As–H stretches of AsH₂ with 2 quanta

In AsH₂, take 2 As–H bonds that share their As atom, and no other motion. With Δrᵢ a bond's extension and Morse parameters a = 1.53 Å⁻¹, let xᵢ = aᵢΔrᵢ ∈ ℝ, pᵢ = −i∂/∂xᵢ and yᵢ = 1 − exp(−xᵢ). Masses, angles and B3LYP/def2-TZVPP force constants, rounded, give in cm⁻¹

H = 39.7(p₁² + p₂²) − 0.01p₁p₂ + 29500(y₁² + y₂²) − 240y₁y₂.

With eigenvalues E₀ ≤ E₁ ≤ … counted by multiplicity, enclose the cluster E₃ to E₅, in which the bonds share 2 quanta. All claims are about this model, not about experiment.

Bounds, including derived ones and the highest Ritz value, are rounded outwards (lower ones down, upper ones up), and the fraction paid for each cross term is rounded up. Percentages come from the printed numbers.

Uncoupled, the Morse levels are 2164.394(v + ½) − 39.7(v + ½)². In products of those states the cluster's diagonal energies are 6234.7 for |20⟩, |02⟩; 6313.8 for |11⟩. Moving one quantum gives elements such as ⟨20|H|11⟩ = −5.9; for harmonic bonds 1 and 2 with a single quantum it would be −0.005·27.26 − 120/27.26 = −4.5, where 27.26 is √(29500/39.7). The eigenvalues of this block are the usual local-mode estimate, and are not bounds.

To count levels, pay for each cross term out of its two squares (2|ab| ≤ a² + b²). That leaves 0.999 of the pᵢ² terms and 0.995 of the yᵢ² terms, so H is at least a sum of Morse oscillators with levels 2157.896(v + ½) − 39.6603(v + ½)². It gives E₃ ≥ 6215.8, which is 17.9 too low. But it has just 6 states with at most 2 quanta, and the lowest of the others, |03⟩, proves E₆ ≥ 8135.8.

That is 1821 above the highest Ritz value in those 6 products, 6314.68, so Temple's inequality, with that Ritz vector's variance, gives E₅ ≥ 6314.63. For the other levels it would divide by spacings inside the cluster. Lehmann's method needs only the outer gap: if (H − λ)(H − 8135.8) is negative on a j-dimensional space, then E_(6−j) > λ. The table gives the distance between Lehmann's and Ritz's bounds before rounding (but with their floating-point margins), for three levels and for the widest in the cluster, which is also given relative to the cluster's spread of 81.0.

quanta in the basis | functions | E₀ | E₃ | E₅ | widest | widest/spread | time
≤ 2 | 6 | 0.00021 | 0.030 | 0.045 | 0.045 | 0.056% | 20 ms
≤ 4 | 15 | 1.5×10⁻⁶ | 0.0032 | 0.0036 | 0.0036 | 0.0044% | 20 ms
≤ 6 | 28 | 3.3×10⁻⁸ | 5.4×10⁻⁵ | 4.3×10⁻⁵ | 5.4×10⁻⁵ | 6.7×10⁻⁵% | 20 ms
≤ 8 | 45 | 2.2×10⁻⁸ | 1.2×10⁻⁶ | 8.2×10⁻⁷ | 1.2×10⁻⁶ | 1.5×10⁻⁶% | 30 ms

The best enclosures are 2144.45850 ≤ E₀ ≤ 2144.45851 and the following. The last column is the Ritz state's weight on products with all quanta in one bond, uncertified.

level | enclosure | block's eigenvalue | which is | weight
E₃ | [6233.68965, 6233.68966] | 6233.7043 | too high | 0.99
E₄ | [6234.86649, 6234.86650] | 6234.8843 | too high | 1.00
E₅ | [6314.65349, 6314.65350] | 6314.6704 | too high | 0.01

The same calculation encloses the lower clusters. The lowest 2 levels of a cluster span [8.5771, 8.5773] with 1 quantum and [1.1768, 1.1769] with 2. So for these As–H bonds the span provably shrinks from 1 to 2 quanta.

Gaps and ratios use the printed bounds unless stated. Intermediate decimals and uncertified values are each rounded from full precision.